A Delsarte–Yudin test of the harmonic frame {0, 1, 3} modulo 6 as a ground state of 1/(r² + 1) on ℂP²

N = 6 pure states of a system with 3 levels act as classical particles. Unit vectors x and y have the distance r = √(1 − |⟨x,y⟩|²). The energy E sums 1/(r² + 1) over all 15 pairs, and E₀ is its minimum. The candidate is the states with amplitudes ω^(ja)/√3, where ω = exp(2πi/6), a runs over 0, 1, 3, and j = 0, …, 5.

Bounds are rounded outwards (lower ones down, upper ones up). Unlike other decimals, differences from a bound (also as percentages) use its printed value.

Among the a, the differences 1, 2, …, 3 modulo 6 occur 1, 1, 2 times. So |Σ ω^(ja)|² = 1, 3, 1 for j = 1, …, 3, and dividing by 9 gives the squared overlaps.

With t = |⟨x,y⟩|², a pair has f(t) = 1/(2 − t). The zonal polynomials of ℂP² are P₁ = (3t − 1)/2, P₂ = (10t² − 8t + 1)/3, P₃ = (35t³ − 45t² + 15t − 1)/4, … Decimals are calculated from unrounded values, and then rounded.
t | partners n | f | P₁ | P₂ | P₃
1/9 | 3 | 9/17 | −1/3 | 19/243 | 29/729
1/3 | 2 | 3/5 | 0 | −5/27 | 2/27
So E/N = ½ Σ n f = 237/170. The candidate's structure factors S_k = 1 + Σ n P_k are S₁ = 0, S₂ = 70/81, S₃ = 308/243, so it's a 1-design. Any configuration's S_k are sums of squares, and for h = Σ c_k P_k,
2E/N = 6c₀ − h(1) + Σ n (f − h) + Σ_(k≥1) c_k S_k.
A bound needs h ≤ f and c₁, c₂, … ≥ 0.

Interpolating f at its own 1/9, 1/9, 1/3, 1/3 gives Newton coefficients 9/17, 81/289, 243/1445, 729/7225, and h = 44259/72250 + (9678/36125) P₁ + (36693/505750) P₂ + (2916/252875) P₃. It proves E₀/N ≥ 1.35546, and misses the candidate by (c₂S₂ + c₃S₃)/2 ≈ 0.0387.

With S₁ = 0 the 5 partners have the mean t = 1/5, so Jensen's inequality suggests a tangent there. At t = 1/5, f = 5/9 and f′ = 25/81, so the tangent is h = 145/243 + (50/243) P₁. The slack f − h = (25/81)(t − 1/5)²/(2 − t) is nonnegative on [0, 1). Hence E₀/N ≥ (6c₀ − h(1))/2 = (6 × 145/243 − 65/81)/2, and
1.38888 ≤ E₀/N ≤ 1.39412.

These bounds differ by 0.00524, which is 3.7% of the 0.140 saved over random positions. Of the slack, 37.0% comes from t = 1/9 and 63.0% from t = 1/3. The candidate is not a ground state: numerical descent reaches a verified E/N ≤ 1.38889, which is below the candidate's E/N by 0.00523, or over 99% of the gap. So 1.38888 ≤ E₀/N ≤ 1.38889.